Delsarte–Yudin bounds for 16 axes on ℝP² with the Riesz repulsion 1/r⁶

N = 16 undirected axes in ℝ³ act as classical particles. Two at an angle θ have the distance r = sin θ. The energy E sums 1/r⁶ over all 120 pairs, and E₀ is its minimum.

Bounds are rounded outwards (lower ones down, upper ones up). Gaps come from the printed bounds, and shares of the gap are rounded so that they add up.

With t = cos²θ, a pair has f(t) = 1/(1 − t)³. The zonal polynomials of ℝP² are P₁ = (3t − 1)/2, P₂ = (35t² − 30t + 3)/8, P₃ = (231t³ − 315t² + 105t − 5)/16, P₄ = (6435t⁴ − 12012t³ + 6930t² − 1260t + 35)/128, P₅ = (46189t⁵ − 109395t⁴ + 90090t³ − 30030t² + 3465t − 63)/256, … By the addition theorem, each structure factor S_k = 1 + (1/8) Σ_pairs P_k(t) is a sum of squares. For h = Σ c_k P_k,
E = 128 c₀ − 8 h(1) + Σ_pairs (f − h) + 8 Σ_(k≥1) c_k S_k,
so E₀ ≥ 128 c₀ − 8 h(1) if h ≤ f and c₁, c₂, … ≥ 0.

Where should h touch f? The uniform moments are ⟨t^j⟩ = 1/3, 1/5, 1/7, 1/9, 1/11, … If S₁ to S_m vanished, a particle's 15 partners would have Σ t^j = 16⟨t^j⟩ − 1 = 13/3, 11/5, 9/7, 7/9, 5/11, … up to j = m. Rule m, the Gauss or Radau quadrature for these sums, puts w partners at each root t of a polynomial. As f's derivatives are nonnegative, its Hermite interpolant there is an h ≤ f. Each has c_k ≥ 0, and proves E₀ ≥ 8 Σ w f. The last column is the rule's own 1 + Σ w P_(m+1)(t), which no real configuration can make negative. All entries are calculated from the unrounded t and w.
m | polynomial | t (w) | f(t) | lower bound | S_(m+1)
1 | 45t − 13 | 0.289 (15) | 2.781 | 333 | −4.1
2 | t(65t − 33) | 0 (6.46), 0.508 (8.54) | 1.000, 8.381 | 623 | −2.4
3 | 175t² − 120t + 9 | 3/35 (9.07), 3/5 (5.93) | 1.308, 15.63 | 835.7 | −0.47
4 | t(189t² − 140t + 15) | 0 (2.28), 0.130 (7.15), 0.611 (5.57) | 1.000, 1.518, 16.96 | 861.3 | 3.5
At m = 5, 231t³ + 315t² − 315t + 25 has a root outside (0, 1). Rule 4 has S₆ = 1.7, S₇ = −1.7, S₈ = 2.0, S₉ = 0.22, S₁₀ = 2.9.

For an explicit h of degree 4, round the nodes to 0, 0.1, 0.1, 0.6, 0.6 (doubled where h is tangent). Calculated unrounded and shown to 3 decimals, f's divided differences are
order 0: 1, 1.372, 1.372, 15.625, 15.625
order 1: 3.717, 4.572, 28.507, 117.188
order 2: 8.551, 47.868, 177.362
order 3: 65.529, 258.988
order 4: 322.431
h = 1 + 3.717t + 8.551t(t − 0.1) + 65.529t(t − 0.1)² + 322.431t(t − 0.1)²(t − 0.6)
= 1 + 1.583t + 37.361t² − 192.415t³ + 322.431t⁴
= 17.338 + 61.053 P₁ + 56.794 P₂ + 28.361 P₃ + 6.414 P₄.
Here f − h = t(t − 0.1)²(t − 0.6)² f⁽⁵⁾(ξ)/120 ≥ 0, h(1) = 169.96 and E₀ ≥ 859.

Rule 4 violates S₇ ≥ 0. Linear programs go further, with h ≤ f proved in interval arithmetic.
degree | k > 4 held at S_k ≈ 0 | nearest shells t (w) with w ≥ 0.01, uncertified | lower bound | next S_k ≤ −0.002 (k ≤ 18) | seconds
7 | 7 | 0.046 (5.51), 0.18 (4.02), 0.613 (5.47) | 865.2 | S₈ = −0.41 | 0.07
8 | 7, 8 | 0.074 (6.16), 0.218 (2.47), 0.614 (5.44) | 866.38 | S₁₁ = −0.36 | 0.07
11 | 7, 8, 11 | 0.082 (5.81), 0.224 (2.26), 0.614 (5.43) | 866.45 | S₁₆ = −0.88 | 0.07
16 | 7, 8, 11, 16 | 0.092 (4.45), 0.226 (2.15), 0.614 (5.43) | 866.46 | – | 0.09

The best of 1000 numerical descents has, numerically, the point group Ih, 2 kinds of site (10 + 6) and the Delaunay coordinations 5 (×6), 6 (×10). Its pairs lie at t = 0.035 (×30), 1/9 (×30), 1/5 (×15), 5/9 (×15), 0.631 (×30), where f = 1.113, 1.424, 1.953, 11.39, 19.98 (at the unrounded t). Its verified energy gives 866.46 ≤ E₀ ≤ 875.69. Relative to the upper bound, the gap is 62% at degree 1, 29% at 2, 4.6% at 3, 1.6% at 4, 1.2% at 7, 1.1% at 8, 1.1% at 11 and 1.1% at 16.

Of the remaining gap of 9.23, Σ (f − h) supplies 71.5% (all shares are uncertified, and from unrounded values). Here the trial's pairs are assigned to the relaxed optimum's nearest shell in t:
r | partners, relaxed | partners, trial | share of gap
0.621 | 5.43 | 5.63 | 71.2%
0.880 | 2.15 | 1.88 | 0.2%
0.953 | 4.45 | 3.75 | 0.1%
0.977 | 2.27 | 3.75 | under 0.1%
1.000 | 0.69 | 0 | 0%
The S_k supply 28.5%, with 0.4% from those that the next table leaves out. Forbidding P_k at degree 16 adds the last column to the relative gap. A 0 means zero within the solvers' tolerance.
k | c_k | relaxed S_k | trial S_k | share of gap | loss
1 | 68.6 | 0 | 0 | 0% | 83%
2 | 65.4 | 0 | 0 | 0% | 55%
3 | 35.4 | 0 | 0.0054 | 16.6% | 23%
4 | 9.72 | 0 | 0 | 0% | 2.5%
5 | 0 | 3.7 | 3.8 | 0% | 0
6 | 0 | 0.85 | 0.69 | 0% | 0
7 | 0.926 | 0 | 0 | 0% | 0.44%
8 | 0.459 | 0 | 0.23 | 9.2% | 0.11%
11 | 0.0230 | 0 | 1.1 | 2.3% | 0.0018%

No slack term can exceed the gap, so a ground state has every r ≥ 0.52 (by interval bounds on the last f − h; the trial's least is 0.607) and S₁ ≤ 9.23/(8c₁) ≤ 0.017.